Rydberg blockade on a king's graph with vacancies (27 atoms), at detuning Δ = 4

27 atoms sit on a square grid of spacing 1 (dots are empty):
  1  2  3  4  .  5
  6  7  8  9 10 11
 12 13  .  .  . 14
 15  . 16 17 18 19
  . 20 21  . 22  .
  . 23 24 25 26 27
A radius of 1.6 blockades 57 pairs. No such pair may be doubly excited. In units of half the Rabi frequency, H = −Σ σˣᵢ − Δk on the allowed configurations, where k counts excited atoms and Δ = 4. Bound the lowest energy E₀.

Bounds, including those on Hψ/ψ, ⟨k⟩ and the cliques' levels, are rounded outwards (lower ones down, upper ones up) unless marked ≈. Widths come from the printed bounds.

Keeping the blockade only inside the cliques {1,2,6,7}, {3,4,8,9}, {5,10,11}, {12,13,15}, {14,18,19}, {16,17}, {20,21,23,24}, {22,26,27}, {25} enlarges the space, which can only lower the energy. Each clique is then a superatom whose drive grows as √size, with lowest level −(4 + √(16 + 4×4))/2 > −4.829, −(4 + √(16 + 4×3))/2 > −4.646, −(4 + √(16 + 4×2))/2 > −4.45 and −(4 + √(16 + 4×1))/2 > −4.237, so E₀ ≥ −3×4.829 − 4×4.646 − 4.45 − 4.237 = −41.758.

Off-diagonal elements are ≤ 0, so E₀ ≥ min Hψ/ψ for any ψ > 0 (Barta). The N(k) configurations with k excitations leave at most F(k) atoms free to be excited. Take ψ = 1.2ᵏ. Then Hψ/ψ (last column) is lowest for an excited set that leaves the most free:
k | N | such a set | its free atoms | F | −k/1.2 − 4k − 1.2F ≥
0 | 1 | {} | {1…27} | 27 | −32.4
1 | 27 | {5} | {1,2,3,4,6,7,8,9,12…27} | 24 | −33.64
2 | 294 | {5,14} | {1,2,3,4,6,7,8,9,12,13,15,16,17,20…27} | 21 | −34.87
3 | 1672 | {23,25,27} | {1…19} | 19 | −37.3
4 | 5400 | {5,23,25,27} | {1,2,3,4,6,7,8,9,12…19} | 16 | −38.54
5 | 10,154 | {15,16,23,25,27} | {1…11,14,18,19} | 14 | −40.97
6 | 11,042 | {5,14,17,23,25,27} | {1,2,3,4,6,7,8,9,12,13,15} | 11 | −42.2
7 | 6662 | {5,14,15,16,23,25,27} | {1,2,3,4,6,7,8,9} | 8 | −43.44
8 | 1992 | {1,5,12,14,16,23,25,27} | {3,4,8,9} | 4 | −43.47
9 | 214 | {1,3,5,12,14,16,23,25,27} | {} | 0 | −43.5
So this ψ gives E₀ ≥ −43.50. From above, ψ = 3.6ᵏ weights the rows by N×12.96ᵏ, mostly k = 6 (1.2%), k = 7 (9.6%), k = 8 (37.2%) and k = 9 (51.8%). The unrounded weights give ⟨k⟩ ≥ 8.3949, so E₀ ≤ −(4 + 2/3.6)⟨k⟩ ≤ −38.24.

Now let ψ be any function of k. Barta gives E₀ ≥ −43.27 if every ratio r(k) = ψ(k+1)/ψ(k) has F(k)r(k) ≤ 43.27 − 4k − k/r(k−1). Rounding each down:
  r(0) = 43.27/27 → 1.602
  r(1) = (43.27 − 4 − 1/1.602)/24 → 1.61
  r(2) = (43.27 − 8 − 2/1.61)/21 → 1.62
  r(3) = (43.27 − 12 − 3/1.62)/19 → 1.548
  r(4) = (43.27 − 16 − 4/1.548)/16 → 1.542
  r(5) = (43.27 − 20 − 5/1.542)/14 → 1.43
  r(6) = (43.27 − 24 − 6/1.43)/11 → 1.37
  r(7) = (43.27 − 28 − 7/1.37)/8 → 1.27
  r(8) = (43.27 − 32 − 8/1.27)/4 → 1.242
and finally 43.27 − 36 − 9/1.242 ≈ 0.024 ≥ 0. This is a tridiagonal eigenproblem with squared off-diagonals (k+1)F(k) = 27, 48, 63, 76, 80, 84, 77, 64, 36. Rayleigh's upper bound replaces F(k) by its mean (k+1)N(k+1)/N(k), giving 27, 2²×294/27 ≈ 43.6, 3²×1672/294 ≈ 51.2, 4²×5400/1672 ≈ 51.7, 5²×10154/5400 ≈ 47.0, 6²×11042/10154 ≈ 39.1, 7²×6662/11042 ≈ 29.6, 8²×1992/6662 ≈ 19.1, 9²×214/1992 ≈ 8.70.

Barta's and Rayleigh's bounds, each optimized separately, with parameters counted after symmetry and widths relative to the 3.8537 that driving provably gains below −36:
  ψ(k), from the two tridiagonal eigenvalues (9 parameters): [−43.2620, −38.2787], 129%
  a factor per excited atom (26 parameters, 0.8 s): [−41.0352, −39.7376], 34%
  × a function of k (34 parameters, 2 s): [−40.9899, −39.7384], 32%
  × a factor per free atom (56 parameters, 14 s): [−40.0721, −39.8423], 6.0%
  × pair factors at distance 2 in the blockade graph (109 parameters, 140 s): [−40.0241, −39.8438], 4.7%
  eigenvector (all 37,458 configurations, 0.2 s): [−39.8538, −39.8537]

With 109 parameters, the ψ found by minimizing ⟨H⟩ has min Hψ/ψ ≈ −43.92, while Barta's best ψ has ⟨H⟩ ≈ −39.81.

Eigenvectors also give E₀ ≥ −37.8107 at Δ = 3.75 and −41.9156 at 4.25. By concavity in Δ, the ground state's ⟨k⟩ lies between 4(39.8537 − 37.8107) = 8.172 and 4(41.9156 − 39.8537) = 8.2476. So a measurement finds one of the 214 maximum independent sets with probability ≥ ⟨k⟩ − 8 ≥ 0.172 (numerically 0.44).